Temple and Schur bounds for Ni₄Cu as a centred tetrahedron

Sites 1, 2, 3, 5 are Ni²⁺ (s = 1); site 4 is Cu²⁺ (s = 1/2). H = Σ J Sᵢ·Sⱼ over 10 bonds (model values, cm⁻¹):
J = 60 on 1–4, 2–4, 3–4
J = 44 on 4–5
J = 10 on 1–2, 1–3, 2–3
J = −8 on 1–5, 2–5, 3–5
Bound E(S), the lowest energy of total spin S, and find the ground state's spin.

Bounds are rounded outwards (lower ones down, upper ones up), and the terms of Schur's sum are rounded up. Errors and differences come from the printed numbers.

With S(…) summing spins, H is H₀ = 10 S₁·S₃ + 10 S(1,3)·S₂ − 8 S(1,2,3)·S₅ + 60 S(1,2,3,5)·S₄ plus V = −16 S₄·S₅. If S(1,3), S(1,2,3) and S(1,2,3,5) have spins a, b and c, H₀ has Kambe's levels ε = 9 b(b+1) − 34 c(c+1) + 30 S(S+1) − 44.5. Also −16 S₄·S₅ ≥ −16×(1/2)×1 = −8.

By Weyl, a sector's nth level is at least its nth ε − 8; ρ is this bound for n = 2. Its first Kambe state has ⟨H⟩ = η ≥ E, where each bond of V adds J × projection factors × the dot product of the groups it joins. V's squared elements w to other states follow from 6j symbols, and only nonzero ones are listed. Temple gives E ≥ η − Σw/(ρ − η) if η < ρ. The Schur complement gives E ≥ L if L < ρ and Σ w/(ε − 8 − L) ≤ η − L.

S = 7/2, 4 multiplets: (a, b, c) = (2, 3, 4) at ε = −144, (1, 2, 3) at 74, (2, 2, 3) at 74, (2, 3, 3) at 128.
  η = −144 − 16×(1/4)×(−5/2) = −134, and ρ = 66.
  To (2, 3, 3) at 128: w = 16²×27/64 = 108
  Temple: E ≥ −134 − 108/200 ≥ −134.540.
  Schur: L = −134.4245 works, as 108/254.4245 ≤ 0.42449 ≤ 0.4245.

S = 5/2, 9 multiplets: (a, b, c) = (1, 2, 3) at ε = −136, (2, 2, 3) at −136, (2, 3, 3) at −82, (0, 1, 2) at 32, …
  η = −136 − 16×(1/3)×(−2) = −376/3, between −125.3334 and −125.3333. The lowest ε is degenerate, so Weyl's E ≥ −144 stands.

S = 3/2, 12 multiplets: (a, b, c) = (0, 1, 2) at ε = −118, (1, 1, 2) at −118, (2, 1, 2) at −118, (1, 2, 2) at −82, …
  η = −118 − 16×(1/2)×(−3/2) = −106. The lowest ε is degenerate, so Weyl's E ≥ −126 stands.

Diagonalization certifies −134.4148 ≤ E(7/2) ≤ −134.4147. Errors from that upper end, relative to η − E ≈ −134 + 134.4147 = 0.4147, with Schur and Ritz keeping the lowest Kambe states exactly:
  Weyl: ≥ −152 (4240%)
  Temple: ≥ −134.540 (30%)
  1 to 3 states: ≥ −134.4245 (2.4%), ≤ −134 (100%)

For other spins Weyl gives E(1/2) ≥ −98 from (1, 0, 1), E(9/2) ≥ 118 from (2, 3, 4). That leaves S = 5/2 and 7/2 open. With every sector diagonalized, E(7/2) ≤ −134.4147 and any other spin has E ≥ −125.8541, so 7/2 is lowest, by at least 8.5606 cm⁻¹.